Is there a bond in the 5gπg state of an electron and the charges 0.5 and 0.5?

An electron in ℝ³ has H = −½Δ − 0.5/r_A − 0.5/r_B in atomic units, with A and B fixed R apart. In ξ = (r_A+r_B)/R and η = (r_B−r_A)/R, the level that becomes 5g in the united atom, 5gπg, has axial angular momentum m = 1, no node in ξ and 3 nodes in η. With its energy E(R), does W = E + 0.25/R have a well, or dip under its limit at infinite R?

Bounds are rounded outwards (lower ones down, upper ones up), with the well's depth rounded down and distances after "good to" up. The percentage comes from the printed numbers.

At large R, 5gπg becomes the antisymmetric pair of n = 3 parabolic states with n₁ = 0, n₂ = 1, at −1/72. There W ≈ −1/72 − 1/(4R) − 9/(2R²) + 18/R³ (uncertified), which attracts at long range through the charges 0.5 and −0.5 of the fragments.

With E = −2p²/R², 2r_Ar_B(H−E) is the sum of X = −∂(ξ²−1)∂ + 1/(ξ²−1) + p²(ξ²−1) − Rξ on ξ > 1 and Y = −∂(1−η²)∂ + 1/(1−η²) + p²(1−η²) on |η| < 1. X's lowest eigenvalue α and Y's fourth β grow with p and cancel at the level, so 5gπg lies above a trial energy exactly when α + β > 0 there. On Laguerre and Legendre series, X and Y are diagonal plus a sum of squares. Dropping the squares beyond a cut gives exact floors under α and β, and zeroing the coefficients beyond it gives ceilings.
An uncertified scan of the curve suggests three distances, and their energies the trial value W = −0.0187, where p² = 0.125R + 0.00935R²:
R = 40, p² ≈ 19.960: α ≥ −30.3 and β ≥ 30.8, so α + β ≥ 0.5.
R = 50, p² ≈ 29.625: α ≤ −36.39 and β ≤ 36.32, so α + β ≤ −0.07.
R = 60, p² ≈ 41.160: α ≥ −42.56 and β ≥ 42.77, so α + β ≥ 0.21.
So W is under −0.0187 at 50 but above it at 40 and 60, and has a minimum between. Shorter cuts at N Laguerre and L Legendre terms of the right parity show how many that takes:
N | L | W(40) ≥ | W(50) ≤ | W(60) ≥ | well? | time
2 | 3 | −0.01878 | −0.01866 | −0.02115 | undecided | 8 ms
2 | 4 | −0.01839 | −0.01873 | −0.01876 | undecided | 7 ms
3 | 5 | −0.01812 | −0.01875 | −0.01859 | yes | 6 ms

Closer triples narrow it. W(52) is at least 6.9×10⁻⁶ under W(50) and 1.8×10⁻⁵ under W(54). W(51.4) is at least 2.5×10⁻⁷ under W(51.2) and 9.5×10⁻⁹ under W(51.6). So a minimum lies within 0.2 of 51.4, where W ≤ −0.01876.

Here are more enclosures along 5gπg. The kinetic energy T, and W's slope, which the virial theorem gives as −(W+T)/R from unrounded values, are uncertified.
R | E | W + 1/72 | T | slope
31 | [−0.02403, −0.02402] | [−0.00208, −0.00206] | 0.0272 | −0.00036
41 | [−0.02434, −0.02433] | [−0.00436, −0.00434] | 0.0231 | −0.00012
52 | [−0.02358, −0.02357] | [−0.00489, −0.00487] | 0.0186 | 3×10⁻⁶
64 | [−0.02233, −0.02232] | [−0.00454, −0.00452] | 0.0156 | 4.4×10⁻⁵
82 | [−0.02061, −0.02060] | [−0.00368, −0.00366] | 0.0138 | 4.6×10⁻⁵
130 | [−0.01801, −0.01800] | [−0.00220, −0.00218] | 0.0136 | 1.9×10⁻⁵
200 | [−0.01651, −0.01650] | [−0.00138, −0.00136] | 0.0138 | 7.4×10⁻⁶

To cover the gaps between these points, note that the product RE falls as R grows, with slope −T. So a floor under E at R keeps W ≥ −0.023 inwards as far as (RE + 0.25)/(−0.023):
E(200) ≥ −0.0166 gives RW ≥ −3.07, good to 134.
E(134) ≥ −0.0179 gives RW ≥ −2.1486, good to 94.
E(94) ≥ −0.0198 gives RW ≥ −1.6112, good to 71.
E(71) ≥ −0.0217 gives RW ≥ −1.2907, good to 57.
E(57) ≥ −0.0231 gives RW ≥ −1.0667, good to 47.
E(47) ≥ −0.0241 gives RW ≥ −0.8827, good to 38.4.
E(38.4) ≥ −0.0244 gives RW ≥ −0.68696, good to 29.9.
E(29.9) ≥ −0.024 gives RW ≥ −0.4676, good to 20.4.
E(20.4) ≥ −0.0223 gives RW ≥ −0.20492, good to 9.
E(9) ≥ −0.0205 gives RW ≥ 0.0655, good to 0.
That is 10 steps. W ≥ −0.0195 takes 25 steps (0.1 s). W ≥ −0.0189 takes 58 steps (0.2 s).

So the least W for R ≤ 200 is in [−0.0189, −0.01876], a gap of 2.9% of the depth 0.00487 that comes next. 5gπg is bound by at least 0.00487 hartree (0.13 eV) against −1/72. Multiplying both charges by t, at R/t, multiplies E by t² and the repulsion by t³, so it stays bound for t < 1 + 0.00487×51.4/0.25, which is at least 2.0.